Diffusion coefficient of a lattice gas whose particles have two internal states

Each site of an infinite chain is empty (0) or holds one particle, in state X or Y. Strings of adjacent sites change at these rates, which add where two rules make the same change:
X0 ⇌ 0X: 4 both ways
X ⇌ Y: 1/4 forward, 1/8 back
XY ⇌ YY: 1 forward, 1/2 back
YX ⇌ YY: 1 forward, 1/2 back
In equilibrium the sites are independent, and 0, X, Y have probabilities 1/4, 1/4, 1/2. Particles are conserved, so there is no gap: if nothing else is conserved, hydrodynamics predicts that a wave of small wave number k relaxes at the rate Dk². Bound the Green–Kubo coefficient D.

Bounds are rounded outwards (lower ones down, upper ones up). Percentages come from the printed bounds, and the one after “at least” is rounded down.

The density is 3/4, and the particle number's variance per site is χ = 3/16. By the Varadhan–Spohn formula, Dχ is the infimum of ΣPc(d + δG)². The sum is over the forward moves, of probability P, rate c and particle displacement d, and δG is the change in any weighted count G of local patterns. G = 0 gives Dχ ≤ (1/16)(4) = 1/4, so D ≤ 4/3.

Upper bounds. Let N count a pattern, with * for any site. Scaling one count optimally removes b²/A, where b = ΣPc·d·δG and A = ΣPc·δG². For G = N(XY) − N(YX), the flux Pc splits by (d, δG), apart from (0, 0), as (0, −1): 11/256, (0, 1): 11/256, (1, 0): 1/16, (1, 1): 1/8, (1, 2): 1/16. The distinct gains from a pattern of up to 3 sites that contains no 0, alone or less its mirror image:
G | b | A | D ≤
N(XY) | 1/8 | 5/16 | 1.067
N(XXY) | 1/32 | 87/1024 | 1.273
N(XYY) | 1/16 | 49/256 | 1.225
N(XY) − N(YX) | 1/4 | 59/128 | 0.6102
N(XXY) − N(YXX) | 1/16 | 199/2048 | 1.119
N(XYY) − N(YYX) | 1/8 | 147/512 | 1.044
Together, N(XY) − N(YX) and N(XXY) − N(YXX) have A = [[944,76], [76,199]]/2048 and b = (1/4, 1/16). The weights −A⁻¹b = (−288/569, −256/569) remove b·A⁻¹b, and give D ≤ 0.5085.

Lower bounds. Take other reversible rates a, of either sign, on the same moves, such that forward minus backward rates in a window equal h(window less its last site) − h(window less its first). Then ΣPa·δG = 0 for every G, and Cauchy–Schwarz gives Dχ ≥ (ΣPad)²/Σ(Pa²/c).
With each rule padded to 2 sites (an odd extra site goes on the right), take a = 1 for X0→0X (c = 4), 1 for XY→YY (c = 5/4), −1 for YX→YY (c = 1), and otherwise 0. Here c counts only the rules as padded. Then h = [X], where brackets test a pattern. So Dχ ≥ (1/16)²/(77/320), and D ≥ 20/231.
With each rule padded to 3 sites (an odd extra site goes on the right), take a = 9 for X00→0X0 (c = 4), 9 for X0X→0XX (c = 4), 9 for X0Y→0XY (c = 4), 4 for 0XX→0YX (c = 1/4), 4 for 0XY→0YY (c = 1/4), −4 for XX0→XY0 (c = 1/4), −7 for YX0→YY0 (c = 5/4), −3 for YXX→YYX (c = 5/4), −3 for YXY→YYY (c = 5/4), 3 for XY0→YY0 (c = 1), 3 for XYX→YYX (c = 1), 3 for XYY→YYY (c = 1), and otherwise 0. Here c counts only the rules as padded. Then h = 9[X*] − 4[XX] − 4[XY] + 2[YX] + 2[YY]. So Dχ ≥ (9/16)²/(2653/320), and D ≥ 0.2035.

Optimizing over all patterns, or all such rates, within a window:
sites | independent choices of a | D ≥ | D ≤ | seconds
2 | 1 | 0.08658 | 0.6102 | <0.01
3 | 3 | 0.2036 | 0.4462 | 0.01
4 | 10 | 0.2879 | 0.3981 | 0.06
5 | 28 | 0.3293 | 0.3843 | 0.6
6 | 87 | 0.3486 | – | 0.8

So 0.3486 ≤ D ≤ 0.3843, a width of 9.3% of the upper bound. The uncorrelated estimate G = 0 is too high by at least 246%. With the same rates at other densities (a on 5 sites, G on 4):
density | bound from G = 0 | D ≥ | D ≤
1/4 | 1.334 | 0.7294 | 0.8656
1/2 | 1.334 | 0.4754 | 0.5834
9/10 | 1.334 | 0.2655 | 0.3148
27/28 | 1.334 | 0.2416 | 0.2837